The one-dimensional soft-Coulomb model of [H–He–H–H]⁺

Four electrons on a continuous line repel by w(r) = 1/√(r² + 1), in atomic units. Fixed nuclei of charges 1, 2, 1 and 1 at x = −3, −0.5, 1 and 3 attract each with v(x) = −1/√((x + 3)² + 1) − 2/√((x + 0.5)² + 1) − 1/√((x − 1)² + 1) − 1/√((x − 3)² + 1). E is the lowest triplet, and E′ the second triplet. Nuclear repulsion is not included.

Bounds, including those on v and orbital energies, are rounded outwards (lower ones down, upper ones up). Gaps come from the printed numbers.

Cutting the line at ±15 with Neumann conditions can only lower E, and v ≥ −0.339 outside. With one, two, three or four electrons out there, their repulsion dropped and the rest bounded as below, the energy is at least −6.204 − 0.339 = −6.543, −4.898 − 2 × 0.339 = −5.576, −2.796 − 3 × 0.339 = −3.813 or −4 × 0.339 = −1.356. So a lower bound for |x| < 15 holds on the whole line, up to −6.543.

At the nuclei, v(−3) = −1 − 2/√7.25 − 1/√17 − 1/√37 = −2.150, v(−0.5) = −1/√7.25 − 2 − 1/√3.25 − 1/√13.25 = −3.201, v(1) = −1/√17 − 2/√3.25 − 1 − 1/√5 = −2.799 and v(3) = −1/√37 − 2/√13.25 − 1/√5 − 1 = −2.161. Inside the cuts, orbitals 1 to 5 have energies of at least −2.796, −2.207, −1.840, −1.502, −1.130. Dropping w gives E ≥ −2 × 2.796 − 2.207 − 1.840 = −9.639.

A preliminary trial state gives E ≤ −6.98. Bazley's inequality w ≥ P[P(w + c)⁻¹P]⁻¹P − c holds for any projection P and shift c > 0. If P keeps the orbital products with energy under the cutoff −6.98 + 6c, all others stay at or above −6.98, and a finite matrix gives the bound. Projected singly, the pairs in the orbitals (1,1,2,3), even or odd under exchange, would trade means for harmonic means:
pair | number | ⟨w⟩ | 1/⟨1/(w + 0.02)⟩ − 0.02
(1,1) even | 1 | 0.733 | 0.661
(1,2) odd | 1.5 | 0.558 − 0.104 ≈ 0.454 | 0.403
(1,2) even | 0.5 | 0.558 + 0.104 ≈ 0.662 | 0.568
(1,3) odd | 1.5 | 0.443 − 0.038 ≈ 0.405 | 0.359
(1,3) even | 0.5 | 0.443 + 0.038 ≈ 0.481 | 0.376
(2,3) odd | 1 | 0.464 − 0.132 ≈ 0.332 | 0.267
First order is about −9.639 + 0.733 + 1.5 × 0.454 + 0.5 × 0.662 + 1.5 × 0.405 + 0.5 × 0.481 + 0.332 ≈ −6.714. The cutoff −6.86 keeps 151 triplets and gives −7.001. The best trial state's main configurations in the first eight orbitals have these uncertified weights.
orbitals | energy | in that matrix's lowest state | in the best trial state
(1,1,2,3) | −2 × 2.796 − 2.207 − 1.840 = −9.639 | 0.6722 | 0.6641
(1,1,3,4) | −2 × 2.796 − 1.840 − 1.502 = −8.934 | 0.1946 | 0.1966
(1,1,2,5) | −2 × 2.796 − 2.207 − 1.130 = −8.929 | 0.0987 | 0.1003
(1,1,4,5) | −2 × 2.796 − 1.502 − 1.130 = −8.224 | 0.0162 | 0.0170
(1,2,3,3) | −2.796 − 2.207 − 2 × 1.840 = −8.683 | 0.0043 | 0.0050
(1,2,3,5) | −2.796 − 2.207 − 1.840 − 1.130 = −7.973 | 0.0040 | 0.0047
(2,2,3,4) | −2 × 2.207 − 1.840 − 1.502 = −7.756 | 0.0029 | 0.0033
all others | – | 0.0071 | 0.0090

Rayleigh–Ritz with walls at ±15 gives upper bounds, and gaps are relative to w's effect, 2.65.
c | cutoff | Neumann states | lower | upper | gap | time
0.02 | −6.86 | 151 | −7.001 | −6.982 | 0.72% | 0.10 s
0.15 | −6.08 | 395 | −6.9920 | −6.9843 | 0.29% | 0.17 s
0.3 | −5.18 | 1054 | −6.9885 | −6.9849 | 0.14% | 0.80 s
So −6.9885 ≤ E ≤ −6.9849. The trial state has ⟨Σw⟩ ≈ 2.39 and largest natural occupations 1.985, 1.000, 0.997, 0.013, with 0.95, 1.35, 0.86 and 0.84 electrons nearest to x = −3, −0.5, 1 and 3.

The same method encloses the other state.
state | bound without w (inside the cuts) | main orbitals and weight | lower | upper | minus E
second triplet | −9.301 | (1,1,2,4), 60% | −6.6683 | −6.6645 | [0.3166, 0.3240]

Moving the four nuclei gives:
spacings | nuclear repulsion | that plus E | E′ − E
1.5, 0.5, 1 | 5.4782 | [−2.8226, −2.8168] | [0.2683, 0.2833]
2, 1, 1.5 | 4.1393 | [−3.4668, −3.4593] | [0.3226, 0.3375]
2.5, 1.5, 2 | 3.25577 | [−3.7328, −3.7291] | [0.3166, 0.3240]
3, 2, 2.5 | 2.6604 | [−3.8113, −3.8050] | [0.2584, 0.2757]
4, 3, 3.5 | 1.9326 | [−3.7679, −3.7601] | [0.1478, 0.1642]
So along this path the total has a local minimum between (2.5, 1.5, 2) and (4, 3, 3.5).